The one-dimensional soft-Coulomb model of [Li–He–He]³⁺

Four electrons on a continuous line repel by w(r) = 1/√(r² + 1), in atomic units. Fixed nuclei of charges 3, 2 and 2 at x = −2.25, −0.25 and 2.25 attract each with v(x) = −3/√((x + 2.25)² + 1) − 2/√((x + 0.25)² + 1) − 2/√((x − 2.25)² + 1). E is the lowest singlet, and E′ the lowest triplet. Nuclear repulsion is not included.

Bounds, including those on v, orbital energies and Onsager's cost, are rounded outwards (lower ones down, upper ones up). Gaps and the percentage recovered come from the printed numbers.

Cutting the line at ±9 with Neumann conditions can only lower E, and v ≥ −0.844 outside. With one, two, three or four electrons out there, their repulsion dropped and the rest bounded as below, the energy is at least −9.641 − 0.844 = −10.485, −7.180 − 2 × 0.844 = −8.868, −3.933 − 3 × 0.844 = −6.465 or −4 × 0.844 = −3.376. So a lower bound for |x| < 9 holds on the whole line, up to −10.485.

At the nuclei, v(−2.25) = −3 − 2/√5 − 2/√21.25 = −4.328, v(−0.25) = −3/√5 − 2 − 2/√7.25 = −4.084 and v(2.25) = −3/√21.25 − 2/√7.25 − 2 = −3.394. Inside the cuts, orbitals 1 to 4 have energies of at least −3.933, −3.376, −2.912, −2.383. Dropping w gives E ≥ −2 × 3.933 − 2 × 3.376 = −14.618.

Onsager: w is positive definite, so the four electrons with countercharges 1.5, 1.3 and 1 at −2.25, −0.25 and 2.25 have energy ≥ 0, self-terms included. In place of their repulsion, v becomes −1.5/√((x + 2.25)² + 1) − 0.7/√((x + 0.25)² + 1) − 1/√((x − 2.25)² + 1), at a cost of ½(4 + 1.5² + 1.3² + 1²)w(0) + 1.95w(2) + 1.3w(2.5) + 1.5w(4.5) ≤ 6.151. The new levels inside the cuts give E ≥ −2 × 1.708 − 2 × 1.373 − 6.151 = −12.313, recovering 76% of w's effect (about 3.05).

A preliminary trial state gives E ≤ −11.56. Bazley's inequality w ≥ P[P(w + c)⁻¹P]⁻¹P − c holds for any projection P and shift c > 0. If P keeps the orbital products with energy under the cutoff −11.56 + 6c, all others stay at or above −11.56, and a finite matrix gives the bound. Projected singly, the pairs in the orbitals (1,1,2,2), even or odd under exchange, would trade means for harmonic means:
pair | number | ⟨w⟩ | 1/⟨1/(w + 0.1)⟩ − 0.1
(1,1) even | 1 | 0.727 | 0.663
(1,2) odd | 3 | 0.573 − 0.117 ≈ 0.456 | 0.413
(1,2) even | 1 | 0.573 + 0.117 ≈ 0.690 | 0.602
(2,2) even | 1 | 0.577 | 0.470
First order is about −14.618 + 0.727 + 3 × 0.456 + 0.690 + 0.577 ≈ −11.256. The cutoff −10.96 keeps 75 singlets and gives −11.580. The best trial state's main configurations in the first eight orbitals have these uncertified weights.
orbitals | energy | in that matrix's lowest state | in the best trial state
(1,1,2,2) | −2 × 3.933 − 2 × 3.376 = −14.618 | 0.6219 | 0.6178
(1,1,2,3) | −2 × 3.933 − 3.376 − 2.912 = −14.154 | 0.2420 | 0.2441
(1,1,2,4) | −2 × 3.933 − 3.376 − 2.383 = −13.625 | 0.0699 | 0.0705
(1,2,2,3) | −3.933 − 2 × 3.376 − 2.912 = −13.597 | 0.0468 | 0.0463
(1,2,3,3) | −3.933 − 3.376 − 2 × 2.912 = −13.133 | 0.0046 | 0.0049
(1,2,2,4) | −3.933 − 2 × 3.376 − 2.383 = −13.068 | 0.0025 | 0.0027
(1,2,3,4) | −3.933 − 3.376 − 2.912 − 2.383 = −12.604 | 0.0022 | 0.0023
all others | – | 0.0101 | 0.0114

Rayleigh–Ritz with walls at ±9 gives upper bounds, and gaps are relative to w's effect, 3.05.
c | cutoff | Neumann states | lower | upper | gap | time
0.1 | −10.96 | 75 | −11.580 | −11.568 | 0.39% | 80 ms
0.3 | −9.76 | 195 | −11.5733 | −11.5692 | 0.13% | 0.13 s
0.7 | −7.36 | 907 | −11.57052 | −11.56973 | 0.026% | 0.73 s
So −11.57052 ≤ E ≤ −11.56973. The trial state has ⟨Σw⟩ ≈ 2.77 and largest natural occupations 1.991, 1.927, 0.073, 0.007, with 1.685, 1.272 and 1.043 electrons nearest to x = −2.25, −0.25 and 2.25.

The same method encloses the other state.
state | bound without w (inside the cuts) | main orbitals and weight | lower | upper | minus E
lowest triplet | −14.154 | (1,1,2,3), 84% | −11.34626 | −11.34535 | [0.22347, 0.22517]

Moving the three nuclei gives:
spacings | nuclear repulsion | that plus E | E′ − E
1, 1.5 | 6w(1) + 4w(1.5) + 6w(2.5) = 8.6898 | [−5.0362, −5.0347] | [0.5524, 0.5573]
1.5, 2 | 6w(1.5) + 4w(2) + 6w(3.5) = 6.7654 | [−5.8044, −5.8033] | [0.3777, 0.3814]
2, 2.5 | 6w(2) + 4w(2.5) + 6w(4.5) = 5.470427 | [−6.10010, −6.09930] | [0.22347, 0.22517]
2.5, 3 | 6w(2.5) + 4w(3) + 6w(5.5) = 4.5666 | [−6.2047, −6.2031] | [0.1106, 0.1161]
3.5, 4 | 6w(3.5) + 4w(4) + 6w(7.5) = 3.4115 | [−6.2985, −6.2947] | [0.0133, 0.0210]
The total falls at each step outwards.